From DQ towards DQG, one inequality at a time: HOSi⁻, (4e, 4o)

The model geometry is Cs, with these bond lengths in Å: Si–O 1.77; O–H 0.96. Angle: H–O–Si 104°. H is the Coulomb Hamiltonian of 4 electrons in the 4 natural orbitals of a ¹A′ CASSCF/cc-pVDZ solution, with 10 inner orbitals (8 a′, 2 a″) kept full. This finite model is defined by its integrals in double precision, and its lower bounds say nothing about the continuum.

Orbitals (Cs labels; main atomic weights):
1 (a′): σ(O–H); O 2p 63%, H 1s 32%
2 (a′): Si 3p
3 (a″): Si 3pπ
4 (a′): σ*(O–H); H 1s 60%, O 2p 26%

The determinant Φ with occupations |2200⟩ lies at −364.2900 hartree. E is H's lowest singlet eigenvalue, in millihartree (mEh) from there, and −E will be called the correlation energy. Starting from the DQ lower bound, how much does each short violated inequality of type G buy?

Energy bounds are rounded outwards (lower ones down, upper ones up). The gaps and percentages that follow come from the printed numbers.

⟨H⟩ is linear in the one- and two-electron density matrices (the moments), so its minimum under conditions that every state obeys is a lower bound, here certified in interval arithmetic. The minimizing moments are called the optimum. With annihilators a, occupations n = a†a and their total N, ⟨B†B⟩ ≥ 0 for any linear combination B of monomials aa (D), a†a† (Q) or a†a (G). The moments are spin-invariant, and obey the sum rules ⟨X(N − 4)⟩ = ⟨XS_z⟩ = 0 for X = 1 or a†a.

Full CI (12 ¹A′ functions) gives a state Ψ with the leading weights |2200⟩ 0.773, |2020⟩ 0.216, |0202⟩ 0.0078, |0022⟩ 0.0022, |1102⟩ 0.00054 and occupations 1.979, 1.563, 0.437, 0.021. Ψ proves E ≤ −31.3787 and is numerically exact, so a lower bound's gap to that is its own slack. DQ gives E ≥ −36.92, a gap of 18% of the correlation energy, and DQG gives E ≥ −31.4559 (0.25%, in 0.02 s). Each step below finds a few monomials that expose a violation in the last optimum, imposes the condition on all their combinations (a small block of its matrix), and minimizes again. Progress is given as a share of the way from DQ to DQG. Moments are uncertified, and those of the DQ optimum include the occupations 1.979, 1.500, 0.500, 0.021.

Step 1. The optimum violates G on orbitals 1 [σ(O–H)], 2 [Si 3p] and 4 [σ*(O–H)]. Take B₁ = a†₁↑a₄↓ and B₂ = a†₂↑a₂↓.
rounded mean of | Ψ | DQ
B₁†B₁ = (1−n₁↑)n₄↓ = n₄↓ − n₁↑n₄↓ | 0.010 | 0.010
B₂†B₂ = (1−n₂↑)n₂↓ = n₂↓ − n₂↑n₂↓ | 0.000 | −0.005
B₁†B₂ = a†₄↓a₁↑a†₂↑a₂↓ = −a†₂↑a†₄↓a₂↓a₁↑ | 0.000 | 0.018
The last column's −0.005 for B₂ is already impossible, and the cross term makes it worse. For B = B₁ − B₂, ⟨B†B⟩ = 0.010 − 0.005 − 2×0.018 = −0.031, against 0.010 in Ψ. Then E ≥ −36.74, up by 0.18, and 3.3% of the way.

Step 2. The optimum violates G on orbital 4 [σ*(O–H)]. For B = a†₄↑a₄↓, B†B = (1−n₄↑)n₄↓ = n₄↓ − n₄↑n₄↓ has the rounded mean 0.000 in Ψ, but −0.005 in that optimum. Then E ≥ −34.71, up by 2.03, and 40% of the way.

Step 3. The optimum violates G on orbitals 1 [σ(O–H)], 3 [Si 3pπ] and 4 [σ*(O–H)]. Take B₁ = a†₄↓a₁↓, B₂ = n₃↑ and B₃ = a†₁↑a₄↑.
rounded mean of | Ψ | after step 2
B₁†B₁ = n₁↓(1−n₄↓) = n₁↓ − n₁↓n₄↓ | 0.989 | 0.988
B₂†B₂ = n₃↑ | 0.218 | 0.262
B₃†B₃ = (1−n₁↑)n₄↑ = n₄↑ − n₁↑n₄↑ | 0.010 | 0.012
B₁†B₂ = n₃↑a†₁↓a₄↓ | −0.002 | −0.047
B₁†B₃ = a†₁↓a₄↓a†₁↑a₄↑ = a†₁↑a†₁↓a₄↓a₄↑ | −0.100 | −0.107
B₂†B₃ = n₃↑a†₁↑a₄↑ | −0.002 | −0.048
For B = B₁ + B₂ + 6B₃, the last column gives ⟨B†B⟩ = 0.988 + 0.262 + 36×0.012 − 2×0.047 − 12×0.107 − 12×0.048 = −0.272, against 0.339 in Ψ. Then E ≥ −32.55, up by 2.16, and 80% of the way.

Step 4. The optimum violates G on orbitals 1 [σ(O–H)], 3 [Si 3pπ] and 4 [σ*(O–H)]. Take B₁ = a†₄↑a₁↓, B₂ = a†₃↑a₃↓ and B₃ = a†₁↑a₄↓.
rounded mean of | Ψ | after step 3
B₁†B₁ = n₁↓(1−n₄↑) = n₁↓ − n₁↓n₄↑ | 0.9893 | 0.9889
B₂†B₂ = (1−n₃↑)n₃↓ = n₃↓ − n₃↑n₃↓ | 0.0000 | 0.0163
B₃†B₃ = (1−n₁↑)n₄↓ = n₄↓ − n₁↑n₄↓ | 0.0103 | 0.0109
B₁†B₂ = a†₁↓a₄↑a†₃↑a₃↓ = −a†₁↓a†₃↑a₄↑a₃↓ | 0.0000 | 0.0138
B₁†B₃ = a†₁↓a₄↑a†₁↑a₄↓ = −a†₁↑a†₁↓a₄↓a₄↑ | 0.0996 | 0.1001
B₂†B₃ = a†₃↓a₃↑a†₁↑a₄↓ = −a†₁↑a†₃↓a₄↓a₃↑ | 0.0000 | 0.0138
For B = B₁ + 4B₂ − 7B₃, the last column gives ⟨B†B⟩ = 0.9889 + 16×0.0163 + 49×0.0109 + 8×0.0138 − 14×0.1001 − 56×0.0138 = −0.2800, against 0.0996 in Ψ. Then E ≥ −32.29, up by 0.26, and 85% of the way.

Step 5. The optimum violates G on orbitals 1 [σ(O–H)], 2 [Si 3p] and 3 [Si 3pπ]. Take B₁ = a†₃↓a₂↓, B₂ = a†₂↑a₃↑ and B₃ = a†₁↑a₃↑.
rounded mean of | Ψ | after step 4
B₁†B₁ = n₂↓(1−n₃↓) = n₂↓ − n₂↓n₃↓ | 0.7814 | 0.7546
B₂†B₂ = (1−n₂↑)n₃↑ = n₃↑ − n₂↑n₃↑ | 0.2183 | 0.2452
B₃†B₃ = (1−n₁↑)n₃↑ = n₃↑ − n₁↑n₃↑ | 0.0023 | 0.0007
B₁†B₂ = a†₂↓a₃↓a†₂↑a₃↑ = a†₂↑a†₂↓a₃↓a₃↑ | −0.4129 | −0.4152
B₁†B₃ = a†₂↓a₃↓a†₁↑a₃↑ = a†₁↑a†₂↓a₃↓a₃↑ | 0.0036 | −0.0110
B₂†B₃ = −n₃↑a†₁↑a₂↑ | −0.0015 | −0.0011
For B = B₁ + 2B₂ + 5B₃, the last column gives ⟨B†B⟩ = 0.7546 + 4×0.2452 + 25×0.0007 − 4×0.4152 − 10×0.0110 − 20×0.0011 = −0.0399, against 0.0665 in Ψ. Then E ≥ −32.28, up by 0.01, and 85% of the way.

Step 6. The optimum violates G on orbitals 1 [σ(O–H)], 3 [Si 3pπ] and 4 [σ*(O–H)]. Take B₁ = a†₄↓a₁↓, B₂ = n₃↓ and B₃ = a†₁↑a₄↑.
rounded mean of | Ψ | after step 5
B₁†B₁ = n₁↓(1−n₄↓) = n₁↓ − n₁↓n₄↓ | 0.9894 | 0.9889
B₂†B₂ = n₃↓ | 0.2184 | 0.2461
B₃†B₃ = (1−n₁↑)n₄↑ = n₄↑ − n₁↑n₄↑ | 0.0103 | 0.0108
B₁†B₂ = n₃↓a†₁↓a₄↓ | −0.0020 | −0.0135
B₁†B₃ = a†₁↓a₄↓a†₁↑a₄↑ = a†₁↑a†₁↓a₄↓a₄↑ | −0.0996 | −0.0989
B₂†B₃ = n₃↓a†₁↑a₄↑ | −0.0020 | −0.0172
For B = B₁ + B₂ + 10B₃, the last column gives ⟨B†B⟩ = 0.9889 + 0.2461 + 100×0.0108 − 2×0.0135 − 20×0.0989 − 20×0.0172 = −0.0340, against 0.2018 in Ψ. Then E ≥ −32.21, up by 0.07, and 86% of the way.

Step 7. The optimum violates G on orbitals 1 [σ(O–H)] and 3 [Si 3pπ]. Take B₁ = a†₁↑a₁↓ and B₂ = a†₃↑a₃↓.
rounded mean of | Ψ | after step 6
B₁†B₁ = (1−n₁↑)n₁↓ = n₁↓ − n₁↑n₁↓ | 0.0003 | 0.0003
B₂†B₂ = (1−n₃↑)n₃↓ = n₃↓ − n₃↑n₃↓ | 0.0000 | 0.0000
B₁†B₂ = a†₁↓a₁↑a†₃↑a₃↓ = a†₁↓a†₃↑a₃↓a₁↑ | 0.0000 | 0.0033
In the last column B₂ has a mean square of about zero, which by Cauchy–Schwarz leaves no room for such a cross term. For B = B₁ − B₂, ⟨B†B⟩ = 0.0003 + 0.0000 − 2×0.0033 = −0.0063, against 0.0003 in Ψ. Then E ≥ −32.20, up by 0.01, and 86% of the way.

Step 8. The optimum violates G on orbitals 1 [σ(O–H)], 2 [Si 3p] and 3 [Si 3pπ]. Take B₁ = a†₁↑a₂↓ and B₂ = a†₃↑a₃↓.
rounded mean of | Ψ | after step 7
B₁†B₁ = (1−n₁↑)n₂↓ = n₂↓ − n₁↑n₂↓ | 0.0078 | 0.0073
B₂†B₂ = (1−n₃↑)n₃↓ = n₃↓ − n₃↑n₃↓ | 0.0000 | 0.0004
B₁†B₂ = a†₂↓a₁↑a†₃↑a₃↓ = a†₂↓a†₃↑a₃↓a₁↑ | 0.0000 | 0.0033
In the last column the cross term's size exceeds the Cauchy–Schwarz limit √(0.0073×0.0004) = 0.0017. For B = B₁ − 2B₂, ⟨B†B⟩ = 0.0073 + 4×0.0004 − 4×0.0033 = −0.0043, against 0.0078 in Ψ. Then E ≥ −32.20, with no visible gain.

Step 9. The optimum violates G on orbitals 1 [σ(O–H)], 2 [Si 3p] and 3 [Si 3pπ]. Take B₁ = a†₁↑a₂↓, B₂ = a†₃↑a₃↓ and B₃ = a†₁↑a₁↓.
rounded mean of | Ψ | after step 8
B₁†B₁ = (1−n₁↑)n₂↓ = n₂↓ − n₁↑n₂↓ | 0.0078 | 0.0079
B₂†B₂ = (1−n₃↑)n₃↓ = n₃↓ − n₃↑n₃↓ | 0.0000 | 0.0009
B₃†B₃ = (1−n₁↑)n₁↓ = n₁↓ − n₁↑n₁↓ | 0.0003 | 0.0004
B₁†B₂ = a†₂↓a₁↑a†₃↑a₃↓ = a†₂↓a†₃↑a₃↓a₁↑ | 0.0000 | 0.0027
B₁†B₃ = (1 − n₁↑)a†₂↓a₁↓ | −0.0014 | −0.0014
B₂†B₃ = a†₃↓a₃↑a†₁↑a₁↓ = a†₁↑a†₃↓a₃↑a₁↓ | 0.0000 | 0.0007
For B = B₁ − 2B₂ + 2B₃, the last column gives ⟨B†B⟩ = 0.0079 + 4×0.0009 + 4×0.0004 − 4×0.0027 − 4×0.0014 − 8×0.0007 = −0.0089, against 0.0034 in Ψ. Then E ≥ −32.20, with no visible gain.

Step 10. The optimum violates G on orbitals 3 [Si 3pπ] and 4 [σ*(O–H)]. Take B₁ = a†₃↑a₃↓ and B₂ = a†₄↑a₄↓.
rounded mean of | Ψ | after step 9
B₁†B₁ = (1−n₃↑)n₃↓ = n₃↓ − n₃↑n₃↓ | 0.00000 | 0.00055
B₂†B₂ = (1−n₄↑)n₄↓ = n₄↓ − n₄↑n₄↓ | 0.00004 | 0.00000
B₁†B₂ = a†₃↓a₃↑a†₄↑a₄↓ = a†₃↓a†₄↑a₄↓a₃↑ | 0.00000 | 0.00058
In the last column B₂ has a mean square of about zero, which by Cauchy–Schwarz leaves no room for such a cross term. For B = B₁ − B₂, ⟨B†B⟩ = 0.00055 + 0.00000 − 2×0.00058 = −0.00061, against 0.00004 in Ψ. Then E ≥ −32.19, up by 0.01, and 87% of the way.

Some later steps, taken in the same way:
step | type | the block's lowest eigenvalue | E ≥ | of the way | gap over −E
15 | G | −0.000018 | −32.19 | 87% | 2.6%
16 | G | −0.000003 | −32.19 | 87% | 2.6%

At step 10, withdrawing the block of step 1, 2, 3, 4, 5, 6, 7, 8, 9 or 10 would cost under 0.01, under 0.01, 0.06, under 0.01, under 0.01, 0.09, under 0.01, under 0.01, 0.01 or 0.01 mEh. After step 16 the search finds nothing more to add. After step 16, the whole matrix still has an eigenvalue of −0.0027 in G.